A wire network of six cells at flux 3/10 per square

· 1 2 · ·
· 2 2 · ·
3 2 2 · ·
4 5 2 6 6
4 4 4 · ·

Equal digits mark the unit squares of one cell, and thin wires follow the cells' outlines. With f = 3/10 flux quanta per square, bound the lowest eigenvalue λ of (−i d/ds − a)², where a is the vector potential along a wire and junctions are Kirchhoff. In a superconductor, λ sets the Little–Parks shift of Tc.

Bounds are rounded outwards (lower ones down, upper ones up). Percentages come from the printed bounds.

From the picture's lower left corner, the junctions are at A(2, 5), B(1, 4), C(1, 3), D(0, 2), E(1, 2), F(3, 2), G(2, 1), H(3, 1). A ring of length P whose flux is δ from an integer costs at least (2πδ/P)². Share out each wire's kinetic energy among rings:

cells enclosed | wires | P | flux | level | share | share×level ≥
1 | AB AB′ | 4 | 3/10 | 9π²/400 | 1/6 | 0.0370
3 | CD CE DE | 4 | 3/10 | 9π²/400 | 1/6 | 0.0370
5 | EG EG′ | 4 | 3/10 | 9π²/400 | 1/6 | 0.0370
6 | FH FH′ | 6 | 3/5 | 4π²/225 | 1/6 | 0.0292
4, 5 | DE DH EG GH | 10 | 3/2 | π²/100 | 1/3 | 0.0328
1, 2, 5 | AB′ AF BC CE EG′ FH GH | 12 | 12/5 | π²/225 | 1/2 | 0.0219
2, 3, 5 | AB AF BC CD DE EG′ FH GH | 14 | 12/5 | 4π²/1225 | 1/6 | 0.0053
1, 2, 3, 4, 5, 6 | AB′ AF BC CD DH FH′ | 20 | 9/2 | π²/400 | 1/3 | 0.0082

No wire's shares may exceed 1 in all, and each wire collects share×level from every ring through it. The phase θ is for later.

wire | cells beside it | ℓ | θ = 2πf∫x dy | share used | cost per probability
AB | 1, 2 | 2 | −6π/5 | 1/3 | 0.0370 + 0.0053 = 0.0423
AB′ | 1 | 2 | −3π/5 | 1 | 0.0370 + 0.0219 + 0.0082 = 0.0671
AF | 2 | 4 | −27π/5 | 1 | 0.0219 + 0.0053 + 0.0082 = 0.0354
BC | 2 | 1 | −3π/5 | 1 | 0.0219 + 0.0053 + 0.0082 = 0.0354
CD | 3 | 2 | 0 | 2/3 | 0.0370 + 0.0053 + 0.0082 = 0.0505
CE | 2, 3 | 1 | −3π/5 | 2/3 | 0.0370 + 0.0219 = 0.0589
DE | 3, 4 | 1 | 0 | 2/3 | 0.0370 + 0.0328 + 0.0053 = 0.0751
DH | 4 | 6 | 9π/5 | 2/3 | 0.0328 + 0.0082 = 0.0410
EG | 2, 5 | 2 | −6π/5 | 1/2 | 0.0370 + 0.0328 = 0.0698
EG′ | 4, 5 | 2 | −3π/5 | 5/6 | 0.0370 + 0.0219 + 0.0053 = 0.0642
FH | 2, 6 | 1 | −9π/5 | 5/6 | 0.0292 + 0.0219 + 0.0053 = 0.0564
FH′ | 6 | 5 | −3π | 1/2 | 0.0292 + 0.0082 = 0.0374
GH | 2, 4 | 1 | 0 | 1 | 0.0328 + 0.0219 + 0.0053 = 0.0600

The cheapest wire bounds the whole, so λ ≥ 0.0354, set by AF and BC. From above, London's trial state has constant modulus. If its phase winds (0, 2, 0, 1, 0, 1) times around the cells, its loop currents 2πj obey Kirchhoff's equations, with lengths as resistances and winding − flux as the source:

4j₁ − 2j₂ = −3/10
−2j₁ + 12j₂ − j₃ − j₄ − 2j₅ − j₆ = 2 − 9/5
−j₂ + 4j₃ − j₄ = −3/10
−j₂ − j₃ + 10j₄ − 2j₅ = 1 − 6/5
−2j₂ − 2j₄ + 4j₅ = −3/10
−j₂ + 6j₆ = 1 − 3/5

Thus j ≈ (−0.0871, −0.0242, −0.0947, −0.0548, −0.1145, 0.0626), and Σj×(right side) ≈ 0.1201. Times 4π², over the total length 30, this gives λ ≤ 0.1581. The windings (0, 2, 0, 2, 0, 1) give the next-lowest value, 0.1739.

Solving on each wire gives an exact count. The levels below k² number Σ⌊kℓ/π⌋ plus the negative pivots of the Hermitian matrix with diagonal Σ cot kℓ and off-diagonals −Σexp(iθ)/sin kℓ.

Here every kℓ is below π, so only the pivots count.

k | pivots, A to H | count
0.3566 | 2.46, 3.68, 4.30, 2.66, 2.97, 1.89, 3.87, 0.0032 | 0
0.3567 | 2.46, 3.68, 4.29, 2.66, 2.97, 1.89, 3.87, −0.0010 | 1

The count gives 0.127163 ≤ λ ≤ 0.127235. The rings reach 28% of that upper bound, and London's exceeds it by 24%.

The three methods at this and other fields:

flux f | rings' bound, best shares | λ | London's bound | windings
1/16 | 0.0196 | 0.0464 to 0.0465 | 0.0501 | (0, 1, 0, 0, 0, 0)
1/8 | 0.0288 | 0.0510 to 0.0511 | 0.0576 | (0, 1, 0, 1, 0, 0)
3/16 | 0.0277 | 0.0748 to 0.0749 | 0.0900 | (0, 1, 0, 1, 0, 0)
1/4 | 0.0390 | 0.0937 to 0.0938 | 0.123 | (0, 2, 0, 1, 0, 0)
3/10 | 0.0376 | 0.127163 to 0.127235 | 0.159 | (0, 2, 0, 1, 0, 1)
3/8 | 0.0324 | 0.0950 to 0.0951 | 0.181 | (0, 3, 0, 2, 0, 1)
1/2 | 0.0230 | 0.0648 to 0.0649 | 0.251 | (0, 3, 0, 2, 1, 1)